Heat-bath dynamics of sequences of 3 letters with forbidden neighbours

Each site of an infinite chain holds one of a, b, c. There may be no string bb or cc. All allowed configurations have equal weight. At rate 1 each site is redrawn given all the others. Bound the generator's gap Δ in equilibrium.

All bounds are rounded outwards (lower ones down, upper ones up). The percentage width comes from the printed bounds, as does the percentage after “at least”, which is rounded down.

Minus the generator is H = Σhᵢ, with projectors hᵢ = 1 − (conditional average over site i). In each context, with a dot for that site, the odds of a:b:c are
1:1:1 in a·a
1:0:1 in a·b b·a b·b
1:1:0 in a·c c·a c·c
Elsewhere its value is forced.
The moves connect all fillings of 2 or more sites, so only constants are invariant.

Path coupling gives Δ ≥ κ if a one-site difference between two copies always heals faster, by κ, than it spreads. The same update rule extends to forbidden configurations, so the copies may pass through those. The difference heals at rate 1, and spreads at the total variation by which it shifts a neighbour's law. When the site beyond is a, b, c, that is:
difference | either side | worst total
a/b | 1/3, 0, 1/2 | 1
a/c | 1/3, 1/2, 0 | 1
b/c | 1/2, 1/2, 1/2 | 1
So κ = 1 − 1 = 0, which fails.

H² is H plus anticommutators, and only nearby ones can be negative. They obey {hᵢ,hⱼ} ≥ −c(hᵢ + hⱼ), with c the largest canonical correlation below 1 between the two sites, given the rest. The leading cases, one for each nonzero value:
context | joint weights | c²
a··a | [[1,1,1], [1,0,1], [1,1,0]] | (36x − 1)(4x − 1) = 0, x = 1/4
a··b | [[1,0,1], [1,0,1], [1,0,0]] | 1/6
So c ≤ 1/2: H² ≥ (1 − 2c)H just fails.

The transfer matrix on a, b, c is [[1,1,1], [1,0,1], [1,1,0]]. From (x + 1)(x² − 2x − 1) = 0 its top eigenvalue is 1 + √2, with eigenvector (1, 0.7071, 0.7071). Unrounded, these give P(aa) = 0.207, P(ab) = 0.146, P(ac) = 0.146, P(ba) = 0.146, P(bc) = 0.104, P(ca) = 0.146, P(cb) = 0.104, which add up to 1 before rounding.

Upper bounds. A test function Σₓe^(ikx)uₓ gives Δ ≤ f/S, its Dirichlet form over its variance, per site. Below, [w] is 1 where the string w occurs and 0 elsewhere. For u = [b] − [c] at k = π, f sums probability × rate × |change|² over one direction of each move that contributes: a(b→a)a 0.08579 × 1/3 × 1; a(b→a)c 0.06066 × 1/2 × 1; a(c→a)a 0.08579 × 1/3 × 1; a(c→a)b 0.06066 × 1/2 × 1; a(c→b)a 0.08579 × 1/3 × 4; b(c→a) 0.1036 × 1/2 × 1; c(b→a) 0.1036 × 1/2 × 1. S is the Fourier sum of the covariances at all distances, and both come from unrounded values. The best few distinct bounds from each length of string, with k the best multiple of π/2 or π/3 for each u:
u | mean | covariance at distance 0, 1, … | k | S | f | Δ ≤
[a] | 0.500 | 0.250, −0.0429, 0.00736 | π | 0.3536 | 0.2214 | 0.627
[b] | 0.250 | 0.188, −0.0625, 0.0233 | π | 0.39017 | 0.13930 | 0.358
[a] − [b] | 0.250 | 0.688, −0.148, 0.0380 | π | 1.097 | 0.5821 | 0.531
[b] − [c] | 0 | 0.500, −0.207, 0.0858 | π | 1.207 | 0.3358 | 0.279
[ab] | 0.146 | 0.125, −0.0214, 0.00368 | π | 0.1768 | 0.1393 | 0.788
[bc] | 0.104 | 0.0928, −0.0107, 0.00704 | π | 0.1402 | 0.1036 | 0.739
[bac] | 0.0429 | 0.0411, −0.00184, −0.00184 | 2π/3 | 0.0473 | 0.0537 | 1.14
[bcb] | 0.0429 | 0.0411, −0.00184, 0.00552 | π | 0.0617 | 0.0717 | 1.17
Optimizing u on 2, 3, 4, 5, 6 sites (4, 10, 24, 58, 140 parameters, 0.2 s) gives Δ ≤ 0.278, 0.26790, 0.26767, 0.26765, 0.26765 at k = π.

Lower bounds. Let εₘ be the least nonzero level of m consecutive terms with the worst fixed boundary. Terms more than 1 apart commute, so their products are ≥ 0, and ‖h‖ ≤ 1. Squaring the block and adding its translates, as Knabe did, then gives Δ ≥ (mεₘ − 1)/(m − 1). Gosset and Mozgunov's weights j(m + 1 − j) on the terms give (28/27)(ε₆ − 3/28) at m = 6. A semidefinite program also finds a γ for which H² − γH splits into positive m-term pieces and positive distant products, so Δ ≥ γ.
m | largest matrix | εₘ ≥ | that boundary | Knabe | Gosset–Mozgunov | unknowns in the program | γ | seconds
2 | 7 | 1/2 | a…a | none | none | 9 | none | 0.02
3 | 17 | 0.3999 | a…a | 0.0998 | 0.138 | 79 | 0.247 | 0.07
4 | 41 | 0.3549 | a…a | 0.139 | 0.184 | 528 | 0.2657 | 0.3
5 | 99 | 0.3309 | a…a | 0.163 | 0.205 | 3244 | 0.26747 | 9
6 | 239 | 0.3157 | a…a | 0.178 | 0.216 | – | not run | 0.09

So 0.26747 ≤ Δ ≤ 0.26765, a width of 0.067% of the upper bound. The level ε₆ exceeds Δ by at least 17%.